Bounds on the magnetization curve of the spin-1/2 Heisenberg antiferromagnet on a bond-depleted simple cubic lattice, J = (1, 1, 2/3, 1/2)

Spins 1/2 sit on an infinite simple cubic lattice with 1/6 of its bonds removed. Its 3D cell has eight sites (A1, A2, B1 to B4, C1, C2), and B3(0,0,1) is B3 shifted by (0,0,1) cells. Each cell's 20 bonds form four symmetry classes:
class 1, J₁ = 1: A1–B1, A1–B2, A1–B3(0,0,1), A1–B4, A2–B1, A2–B2(1,−1,0), A2–B3(1,−1,1), A2–B4 (making one-dimensional strands)
class 2, J₂ = 1: B1–C1(0,0,1), B1–C2(1,−1,1), B2–C1, B2–C2, B3–C1, B3–C2, B4–C1, B4–C2(1,−1,0) (making one-dimensional strands)
class 3, J₃ = 2/3: A1–A2(−1,0,0), A1–A2(0,1,0) (making chains)
class 4, J₄ = 1/2: B1–B3(0,−1,1), B2–B4(−1,0,0) (making dimers)
H = Σ J Sᵢ·Sⱼ − h Σ Sᶻᵢ counts each bond once, with ħ = 1. Bound the ground-state energy per site e at every h ≥ 0, and the field h* at which all spins become polarized.

Decimal bounds and ranges are rounded outwards (lower ends down, upper ends up). Gaps and the trial energy's size come from the rounded bounds.

Let c₁, c₂, c₃, c₄ be the mean of ⟨S·S⟩ over each class, and m that of ⟨Sᶻ⟩, which by site letter is m = (1/4)m(A) + (1/2)m(B) + (1/4)m(C). Then e = c₁ + c₂ + (1/6)c₃ + (1/8)c₄ − hm. A piece with total spin T has Tᶻ ≤ T, so any rising line under its levels, plotted against T, is an operator inequality in Tᶻ. Averaged over the piece's symmetry copies, it holds for these means in any state. S₁, S₂, … are a piece's spins as listed, and a sum of spins shares its letter with its quantum number.

The bond A1–B1 has levels −3/4, 1/4 at T = 0, 1, so c₁ ≥ max[−3/4, m(A) + m(B) − 3/4].
The bond B1–C1(0,0,1) likewise gives c₂ ≥ max[−3/4, m(B) + m(C) − 3/4].
The bond A1–A2(−1,0,0) likewise gives c₃ ≥ max[−3/4, 2m(A) − 3/4].
The bond B1–B3(0,−1,1) likewise gives c₄ ≥ max[−3/4, 2m(B) − 3/4].
(a) On the square {A1, C1, B2, B4} (opposite corners first), K = S₁+S₂, L = S₃+S₄ and T = K+L give K·L = (1/2)T(T+1) − (1/2)L(L+1) − (1/2)K(K+1). Its lowest level for each T is −2, −1, 1 at T = 0, 1, 2, and Tᶻ averages to m(A) + 2m(B) + m(C). So
  2c₁ + 2c₂ ≥ max[−2, m(A) + 2m(B) + m(C) − 2, 2m(A) + 4m(B) + 2m(C) − 3].
(b) On the five-arm star {B1, A1, A2, C1(0,0,1), B3(0,−1,1), C2(1,−1,1)}, K = S₂+…+S₆ and T = S₁+K give S₁·K = (1/2)T(T+1) − (1/2)K(K+1) − 3/8. Its lowest level for each T is −3/4, −5/4, −7/4, 5/4 at T = 0, 1, 2, 3, and Tᶻ averages to 2m(A) + 2m(B) + 2m(C). So
  2c₁ + 2c₂ + c₄ ≥ max[−7/4, 6m(A) + 6m(B) + 6m(C) − 31/4].
(c) On the three-arm star {A1, B1, A2(−1,0,0), A2(0,1,0)}, K = S₂+S₃+S₄ and T = S₁+K give S₁·K = (1/2)T(T+1) − (1/2)K(K+1) − 3/8. Its lowest level for each T is −3/4, −5/4, 3/4 at T = 0, 1, 2, and Tᶻ averages to 3m(A) + m(B). So
  c₁ + 2c₃ ≥ max[−5/4, 6m(A) + 2m(B) − 13/4].

Minimizing e under these, with c₁ ≤ 1/4, c₂ ≤ 1/4, c₃ ≤ 1/4, c₄ ≤ 1/4, |m(A)| ≤ 1/2, |m(B)| ≤ 1/2 and |m(C)| ≤ 1/2, gives a broken line:
h | optimal c₁, c₂, c₃, c₄ | optimal m(A), m(B), m(C) | e ≥
0 to 4/3 | −1/4, −3/4, −1/2, 1/4 | −1/2, 1/2, −1/2 | −101/96
4/3 to 53/30 | −3/52, −3/4, −31/52, −7/52 | 1/13, 4/13, −4/13 | −1153/1248 − (5/52)h
53/30 to 5/2 | −5/12, −1/6, −5/12, −7/12 | 1/6, 1/12, 1/2 | −209/288 − (5/24)h
5/2 to 119/27 | −5/12, −1/12, −5/12, −5/12 | 1/6, 1/6, 1/2 | −179/288 − (1/4)h
119/27 to 16/3 | −3/20, 1/4, −11/20, 1/4 | 1/10, 1/2, 1/2 | 19/480 − (2/5)h
above 16/3 | 1/4, 1/4, 1/4, 1/4 | 1/2, 1/2, 1/2 | 55/96 − (1/2)h
As e is concave in h, and its slope is at least −1/2, only the corners need proof, each by a positive combination of the inequalities. For example:
  h = 0: e = (1/12)c₂ + (2/3)(c₁ + c₂) + (1/8)(2c₁ + 2c₂ + c₄) + (1/12)(c₁ + 2c₃) ≥ −1/16 − 2/3 − 7/32 − 5/48 = −101/96
  h = 5/2: e = (11/108)(−m(C)) + (5/108)(c₂ − m(B) − m(C)) + (2/27)(c₃ − 2m(A)) + (1/8)(c₄ − 2m(B)) + (103/216)(2c₁ + 2c₂ − m(A) − 2m(B) − m(C)) + (5/108)(c₁ + 2c₃) ≥ −11/216 − 5/144 − 1/18 − 3/32 − 103/108 − 25/432 = −359/288
  h = 16/3: e = (5/12)(−m(B)) + (1/3)(−m(C)) + (c₁ − m(A) − m(B)) + (c₂ − m(B) − m(C)) + (1/6)(c₃ − 2m(A)) + (1/8)(c₄ − 2m(B)) ≥ −5/24 − 1/6 − 3/4 − 3/4 − 1/8 − 3/32 = −67/32

Trial states give upper bounds. In the cone state the spins have azimuth 0° at A1, 0° at A2, 180° at B1, 180° at B2, 180° at B3, 180° at B4, 0° at C1, 0° at C2, advancing by 180°, 180° and 0° per cell along the axes, and one polar angle θ. So e ≤ −(55/96) sin²θ + (55/96) cos²θ − (1/2)h cos θ, which is least at cos θ = (12/55)h, up to 1.
State 1 has all spins up: c₁ = 1/4, c₂ = 1/4, c₃ = 1/4, c₄ = 1/4 and m = 1/2, so e ≤ 55/96 − (1/2)h.

The pieces are added one at a time below. Gaps are relative to 0.572, the size of the trial energy at h = 0. The last column is what the inequalities allow once e is at most the trial energy, before that is rounded.
h | e ≥ from bonds | with (a) | with (b) | with (c) | e ≤ | gap | m over its saturated value
0 | −1.719 | −1.219 | −1.094 | −1.053 | −0.572 (cone) | 84% | ≤ 0.53
1 | −1.719 | −1.219 | −1.094 | −1.053 | −0.627 (cone) | 74% | ≤ 0.65
2 | −1.719 | −1.219 | −1.188 | −1.143 | −0.791 (cone) | 62% | ≤ 0.78
3 | −1.719 | −1.407 | −1.407 | −1.372 | −1.063 (cone) | 54% | 0.01 to 0.89
4 | −1.719 | −1.657 | −1.657 | −1.622 | −1.445 (cone) | 31% | 0.31 to 0.98
5 | −1.969 | −1.969 | −1.969 | −1.961 | −1.927 (state 1) | 5.9% | 0.68 to 1.00

Above h = 16/3 the lower bound equals the polarized state's energy, so h* ≤ 16/3. The cone is lower than that state up to h = 55/12. Small tilts εu, with u = 6, 6, −4, −4, −4, −4, 3, 3 on A1, A2, B1, B2, B3, B4, C1, C2 and reversed with each step along the first or second axis, do better. As Σ(uᵢ − uⱼ)² is 800, 392, 288 and 128 by class, they change a cell's energy by ε²/2 times hΣSᵢuᵢ² − ΣJSᵢSⱼ(uᵢ − uⱼ)² = 77h − 362, which is negative for h < 362/77. So 4.701 ≤ h* ≤ 5.334.